Dicke model of 5 qubits

N = 5 qubits with Pauli matrices X, Y, Z couple to an untruncated mode through q = a + a† and y = ΣXᵢ/√N. In units of a's quantum,
H = a†a + 0.75ΣZᵢ + 0.6qy.
Enclose the ground energy E over all spin sectors, and ⟨q²⟩.

Bounds and percentage ranges are rounded outwards (lower ends down, upper ends up), and product states' energies are rounded up. Gaps and percentage errors come from the printed numbers.

With |A|² = A†A, a†a = |a − a†|²/4 + q²/4 − 1/2, so the commuting coordinates x = (q, y) have the potential xᵀKx/4, with K = [1, 1.2; 1.2, 0]. The qubits' splitting is Δ = 1.5. If their total spin were an oscillator (Holstein–Primakoff), the squared frequencies would be the eigenvalues of diag(1, 1.5)(K + diag(0, 1.5)), so z² − 3.25z + 0.09 = 0 and z ≈ 0.0279, 3.22. The unrounded roots estimate E as (Σ√z − 2.5)/2 − 3.75 ≈ −4.019. A product state with ⟨X⟩ = 0, and each mode in its best Gaussian state, gives E ≤ −3.750. Ritz's method on 486 permutation-symmetric states about it gives E ≤ −3.956, a gain of C ≈ 0.206.

From below, subtract |A|²/4 for one operator A on each mode and each qubit, as if the ground state were a Gaussian in x.
For a: A = (a − a†) + 0.76q + 0.59y. Its commutator leaves (0.76 − 1)/2 = −0.12.
For a qubit: A = −icY + 1.31(X − y/√5) + (0.64q + 1.16y)/√5. Its own X has the weight 1.31 + (1.16 − 1.31)/5 = 1.28, so c = 1.5/1.28 ≈ 1.1719 makes the commutator supply 0.75Z. In the sum over the group, Σ(X − y/√N)² = N − y² and its cross terms cancel, so the group costs 5(c² + 1.31²)/4 ≤ 3.862.
Let W's rows be the linear forms in x that end each A. What is left of K is
K + diag(0, 1.31²) − WᵀW = [0.0128, 0.0092; 0.0092, 0.0224].
That is positive semidefinite, with the nonzero pivots 0.013, 0.016, so E ≥ −0.12 − 3.862 = −3.982.

With more digits, and with parts of W left out:
restriction | lower bound | gap/C | time
no x in the mode's A (adiabatic) | −4.251 | 1.4 | 9 ms
W diagonal | −4.620 | 3.2 | 8 ms
no q in the qubits' A | −4.209 | 1.2 | 7 ms
no y in the mode's A | −4.084 | 0.62 | 8 ms
no restriction | −3.971 | 0.073 | 8 ms
The oscillator estimate is too low by 23% to 31% of C.

Re-optimized squares give H + 0.05q² ≥ −3.876 and H − 0.05q² ≥ −4.131. Subtracting E ≤ −3.956 and dividing shows 1.6 ≤ ⟨q²⟩ ≤ 3.5 in the ground state, where a's vacuum has 1.

With one thing changed, and C taken afresh in each row:
change | product state's ⟨X⟩ | its energy | oscillator estimate | E | gap/C
mode–qubit couplings × 0.25 | 0 | −3.7500000 | −3.7591729 | [−3.7591559, −3.7591472] | 9.5e-4
× 0.5 | 0 | −3.75000 | −3.78908 | [−3.78874, −3.78855] | 0.0049
× 0.75 | 0 | −3.7500 | −3.8506 | [−3.8477, −3.8460] | 0.018
× 1.5 | 0.886 | −4.918 | unstable | [−5.166, −4.973] | 3.5
× 2 | 0.965 | −7.688 | unstable | [−7.868, −7.704] | 10
each N × 4 | 0 | −15.000 | −15.269 | [−15.249, −15.237] | 0.051
each N × 20 | 0 | −75.0000 | −75.2689 | [−75.2632, −75.2580] | 0.020